Temple and Schur bounds for Cr₃Fe as an open chain of 4

Sites 1, 2, 4 are Cr³⁺ (s = 3/2); site 3 is Fe³⁺ (s = 5/2). H = Σ J Sᵢ·Sⱼ over 3 bonds (model values, cm⁻¹):
J = 20 on 2–3, 3–4
J = 12 on 1–2
Bound E(S), the lowest energy of total spin S, and find the ground state's spin.

Bounds are rounded outwards (lower ones down, upper ones up), and the terms of Schur's sum are rounded up. Errors and differences come from the printed numbers.

With S(…) summing spins, H is H₀ = 20 S(2,4)·S₃ plus V = 12 S₁·S₂. If S(2,4) and S(2,3,4) have spins a and b, H₀ has Kambe's levels ε = −10 a(a+1) + 10 b(b+1) − 87.5. Also 12 S₁·S₂ ≥ −12×(3/2)×(3/2 + 1) = −45.

By Weyl, a sector's nth level is at least its nth ε − 45; ρ is this bound for n = 2. Its first Kambe state has ⟨H⟩ = η ≥ E, where each bond of V adds J × projection factors × the dot product of the groups it joins. V's squared elements w to other states follow from 6j symbols, and only nonzero ones are listed. Temple gives E ≥ η − Σw/(ρ − η) if η < ρ. The Schur complement gives E ≥ L if L < ρ and Σ w/(ε − 45 − L) ≤ η − L.

S = 1, 9 multiplets: (a, b) = (3, 1/2) at ε = −200, (3, 3/2) at −170, (2, 1/2) at −140, (3, 5/2) at −120, …
  η = −200 + 12×(4/3)×(−5/4) = −220, and ρ = −215.
  To (3, 3/2) at −170: w = 12²×25/18 = 200
  To (2, 1/2) at −140: w = 12²×175/144 = 175
  To (2, 3/2) at −110: w = 12²×5/36 = 20
  Temple: E ≥ −220 − 395/5 ≥ −299.00, worse than Weyl's −245.
  Schur: L = −234.22 works, as 200/19.22 + 175/49.22 + 20/79.22 ≤ 10.406 + 3.556 + 0.253 = 14.215 ≤ 14.22.

S = 0, 3 multiplets: (a, b) = (3, 3/2) at ε = −170, (2, 3/2) at −110, (1, 3/2) at −70.
  η = −170 + 12×(7/15)×(−15/4) = −191, and ρ = −155.
  To (2, 3/2) at −110: w = 12²×8/5 = 230.4
  Temple: E ≥ −191 − 230.4/36 ≥ −197.40.
  Schur: L = −196.55 works, as 230.4/41.55 ≤ 5.546 ≤ 5.55.

S = 2, 12 multiplets: (a, b) = (3, 1/2) at ε = −200, (3, 3/2) at −170, (2, 1/2) at −140, (3, 5/2) at −120, …
  η = −200 + 12×(4/3)×(3/4) = −188, and ρ = −215.
  To (3, 3/2) at −170: w = 12²×5/2 = 360
  To (2, 1/2) at −140: w = 12²×7/16 = 63
  To (2, 3/2) at −110: w = 12²×1/4 = 36
  Temple fails, as η ≥ ρ.
  Schur: L = −225.24 works, as 360/10.24 + 63/40.24 + 36/70.24 ≤ 35.157 + 1.566 + 0.513 = 37.236 ≤ 37.24.

S = 3, 12 multiplets: (a, b) = (3, 3/2) at ε = −170, (3, 5/2) at −120, (2, 3/2) at −110, (1, 3/2) at −70, …
  η = −170 + 12×(7/15)×(9/4) = −157.4, and ρ = −165.
  To (3, 5/2) at −120: w = 12²×54/25 = 311.04
  To (2, 3/2) at −110: w = 12²×72/125 = 82.944
  To (2, 5/2) at −60: w = 12²×18/125 = 20.736
  Temple fails, as η ≥ ρ.
  Schur: L = −180.71 works, as 311.04/15.71 + 82.944/25.71 + 20.736/75.71 ≤ 19.799 + 3.227 + 0.274 = 23.3 ≤ 23.31.

Diagonalization certifies −226.9885 ≤ E(1) ≤ −226.9884. Errors from that upper end, relative to η − E ≈ −220 + 226.9884 = 6.9884, with Schur and Ritz keeping the lowest Kambe states exactly:
  Weyl: ≥ −245 (258%)
  Temple: ≥ −299.00 (1030%)
  1 state: ≥ −234.22 (103%), ≤ −220 (100%)
  2 states: ≥ −228.43 (21%), ≤ −225.04 (28%)
  3 states: ≥ −227.48 (7.0%), ≤ −226.10 (13%)
  5 states: ≥ −227.018 (0.42%), ≤ −226.919 (0.99%)
  8 states: ≥ −226.9885 (<0.01%), ≤ −226.9881 (<0.01%)
Second-order perturbation theory, −220 − 200/30 − 175/60 − 20/90 ≈ −229.81, is too low by 40% of η − E.

For other spins Weyl gives E(4) ≥ −165 from (3, 5/2), E(5) ≥ −95 from (3, 7/2), E(6) ≥ −5 from (3, 9/2), and no less for the rest. So S = 1 is lowest, by between −225.24 + 226.9884 = 1.7484 and −191 + 226.9885 = 35.9885 cm⁻¹.